A bulk donor with uniaxial chiral spin–orbit coupling, in a Zeeman field

In effective atomic units, H = ½p² + 0.6(σ_xp_x + σ_yp_y) + ½σ_zp_z − 0.2σ_z − 1/r, with Pauli matrices σ. Enclose E, the lowest level with J_z = L_z + σ_z/2 = 3/2, in the 3D continuum.

Bounds, including intermediate ones, are rounded outwards (lower ones down, upper ones up), and each ε up to which W ≥ 0 is proved is rounded down. Gaps and percentages come from the printed numbers.

Without the attraction, H₀ has the lowest band ½p² − √((0.6p_x)² + (0.6p_y)² + (½p_z − 0.2)²). At its minimum the spin lies along the field, and the energy is E₀ = −0.5²/2 − 0.2 = −0.325.

Absorbing the coupling into a matrix gauge field costs at most (0.25 + 0.36 + 0.36)/2, so the diamagnetic inequality gives E ≥ −0.5 − 0.485 − 0.2 = −1.185. Giving 0.245p² to the attraction puts its lowest level in this sector, n = 2, at −0.125/0.49. Then the band of H₀ − 0.245p² starts at −0.6²/1.02 − 0.51·0.2²/0.22 ≥ −0.4457. Together, E ≥ −0.7009. From above, the trial function r e^(−λr) with nℓ, m, spin = 2p, 1, ↑ has ⟨H⟩ = 0.5λ² − 0.5λ − 0.2, and λ = 0.5 gives E ≤ −0.325.

To prove E ≥ ε, show that H − ε has no negative eigenvalue. For a share t of the kinetic energy, write H − ε = [t(p² + λ²)/2 − 1/r] + W. The bracket is diagonal in the Sturmians, which are Coulomb functions with the common exponent λ and ⟨1/r⟩ = 1, here times i^ℓ. Its entries are tλn − 1, with n = radial nodes + ℓ + 1, so only the first few are negative. If W ≥ 0, then W ≥ WP(PWP)⁻¹PW for any projector P (Aronszajn), and with P on a few Sturmians that leaves a finite matrix. For one function φ, with w = ⟨s, Wφ⟩ on each Sturmian s, the determinant changes sign, so that one negative eigenvalue is lifted, if ⟨φ, Wφ⟩ + Σw²/(tλn − 1) < 0. Sturmians left out of a table have w = 0.

Take t = 0.48, λ = 0.9 and ε = −0.636. Then the band of H₀ − 0.24p² starts at −0.6²/1.04 − 0.52·0.2²/0.22 ≥ −0.44070. That is at least ε + tλ²/2 = −0.4416, so W ≥ 0. For the single Sturmian φ with nℓ, m, spin = 2p, 1, ↑,
  Wφ = [0.936/r + 0.231 + 0.6(σ_xp_x + σ_yp_y) + ½σ_zp_z − 0.2σ_z]φ.
The table has each operator's element between s and φ at λ = 1. By scaling, w is their sum with the weights 0.231/0.9 ≈ 0.25667, 0.6, 0.5 and −0.2/0.9 ≈ −0.22222, plus 0.936 for s = φ.
s (nℓ, m, spin) | overlap | σ_xp_x + σ_yp_y | σ_zp_z | σ_z | w | tλn − 1 | w²/(tλn − 1)
2p, 1, ↑ | 2 | 0 | 0 | 2 | 1.005 | −0.136 | −7.427
3p, 1, ↑ | −1 | 0 | 0 | −1 | −0.03445 | 0.296 | 0.0040
3d, 2, ↓ | 0 | −2 | 0 | 0 | −1.200 | 0.296 | 4.865
3d, 1, ↑ | 0 | 0 | 1 | 0 | 0.5000 | 0.296 | 0.8446
The last column and ⟨φ, Wφ⟩ = 1.005 add up to −0.71 < 0. That lifts the bracket's only negative entry, so E ≥ −0.636.

A mixture φ = Σ c·s does better, at t = 0.36, λ = 1 and ε = −0.591. Then the band of H₀ − 0.18p² starts at −0.5²/1.28 − 0.2 ≥ −0.39532. That covers ε + tλ²/2 = −0.411. With ⟨X⟩ for ⟨s, Xφ⟩ at λ = 1,
  w = ⟨s, Wφ⟩ = 0.64·n·c + 0.091⟨1⟩ + 0.6⟨σ_xp_x + σ_yp_y⟩ + 0.5⟨σ_zp_z⟩ − 0.2⟨σ_z⟩.
s (nℓ, m, spin) | c | ⟨1⟩ | ⟨σ_xp_x + σ_yp_y⟩ | ⟨σ_zp_z⟩ | ⟨σ_z⟩ | w | tλn − 1 | w²/(tλn − 1)
2p, 1, ↑ | 15 | 31.00 | −12.00 | −4.000 | 31.00 | 6.621 | −0.28 | −156.6
3p, 1, ↑ | −1 | −18.00 | 0 | 0 | −18.00 | 0.04200 | 0.08 | 0.022
3d, 2, ↓ | 6 | 18.00 | −30.00 | 0 | −18.00 | −1.242 | 0.08 | 19.28
3d, 1, ↑ | −4 | −12.00 | 0 | 15.00 | −12.00 | 1.128 | 0.08 | 15.90
4p, 1, ↑ | 0 | 1.581 | 3.795 | 1.265 | 1.581 | 2.737 | 0.44 | 17.03
4d, 2, ↓ | 0 | −7.3485 | 2.4495 | 0 | 7.3485 | −0.6687 | 0.44 | 1.016
4d, 1, ↑ | 0 | 4.899 | 0 | −1.225 | 4.899 | −1.146 | 0.44 | 2.985
4f, 2, ↓ | 0 | 0 | 9.798 | −7.348 | 0 | 2.205 | 0.44 | 11.05
4f, 1, ↑ | 0 | 0 | 4.6476 | −6.1968 | 0 | −0.3098 | 0.44 | 0.22
Here Σ cw = 87.31 and the last column sums to −89.10. Their total is negative, so E ≥ −0.591.

Now P takes all Sturmians with n ≤ N. The upper bound is Rayleigh–Ritz's in the same shells, with its own λ, and both are checked in interval arithmetic.
N | functions | λ | t | lower | upper | gap/binding | seconds, given λ
2 | 1 | 0.95 | 0.45 | −0.634 | −0.32 | 1.3 | 0.009
3 | 4 | 1 | 0.37 | −0.584 | −0.549 | 0.14 | 0.009
4 | 9 | 0.8 | 0.45 | −0.5713 | −0.5649 | 0.026 | 0.009
6 | 25 | 1 | 0.35 | −0.568264 | −0.568091 | 7.1e-4 | 0.01
8 | 49 | 1 | 0.35 | −0.5681857 | −0.5681819 | 1.6e-5 | 0.01
11 | 100 | 1 | 0.35 | −0.5681840249 | −0.5681840149 | 4.1e-8 | 0.02
The binding energy obeys 0.2431840149 ≤ E₀ − E ≤ 0.2431840249, and relative gaps use its lower end. The earlier lower bounds fall short of the best upper one by 254% (diamagnetic inequality), 55% (shared kinetic energy), 28% (one-function projection) and 9.4% (mixture).

Perturbation theory from −1/8 adds −0.2 at first order, and −0.845 (ℓ = 2) at second order. Its total, −1.170, is below the best lower bound by 247% of the binding energy.

Keeping only the lowest angular momenta, at N = 8 and the same λ, with t searched afresh:
max ℓ | its weight in ψ at N = 11 (uncertified) | lower | upper
1 | 0.6242 | −0.635 | −0.32
2 | 0.3515 | −0.579 | −0.5592
3 | 0.0239 | −0.56841 | −0.56804
4 | 2.6e-4 | −0.568195 | −0.568163
5 | 4.1e-5 | −0.5681864 | −0.5681809

At N = 8 and λ = 1, a small t leaves more Sturmians with tλn < 1, and a large t makes W ≥ 0 fail sooner:
t | 1/(tλ) | W ≥ 0 is proved up to ε = | lower
0.03 | 33.3 | −0.3439 | none found
0.09 | 11.1 | −0.3824 | none found
0.2 | 5.00 | −0.4563 | −0.5681938
0.35 | 2.86 | −0.5674 | −0.5681857
0.67 | 1.49 | −0.9405 | −0.941

The best Ritz function's moments (uncertified), with the first trial's in brackets, are ⟨1/r⟩ ≈ 0.397 (0.250), ⟨r⟩ ≈ 3.02 (5.00), ⟨σ_xp_x + σ_yp_y⟩ ≈ −0.538 (0), ⟨σ_zp_z⟩ ≈ −0.281 (0) and ⟨σ_z⟩ ≈ 0.689 (1.00).

Other levels, bounded the same way:
sector | level | lower | upper | level − E ≥ | ≤
J_z = 1/2 | 1 | −0.99562 | −0.99560 | −0.42744 | −0.42741
J_z = −1/2 | 1 | −0.78553 | −0.78548 | −0.21735 | −0.21729
J_z = −3/2 | 1 | −0.49596 | −0.49595 | 0.07222 | 0.07224

The sector's lowest level of H + gσ_z is concave in g, and its slope is the mean ⟨σ_z⟩. So the chords between lower bounds at ±g and E ≤ −0.5681840149 enclose that mean.
g | lower at g | lower at −g | mean ≥ | ≤
0.06 | −0.5295762141 | −0.6116920923 | 0.643 | 0.726
0.006 | −0.5640772328 | −0.5723394351 | 0.6844 | 0.6926
0.0006 | −0.5677711327 | −0.5685974033 | 0.68813 | 0.68899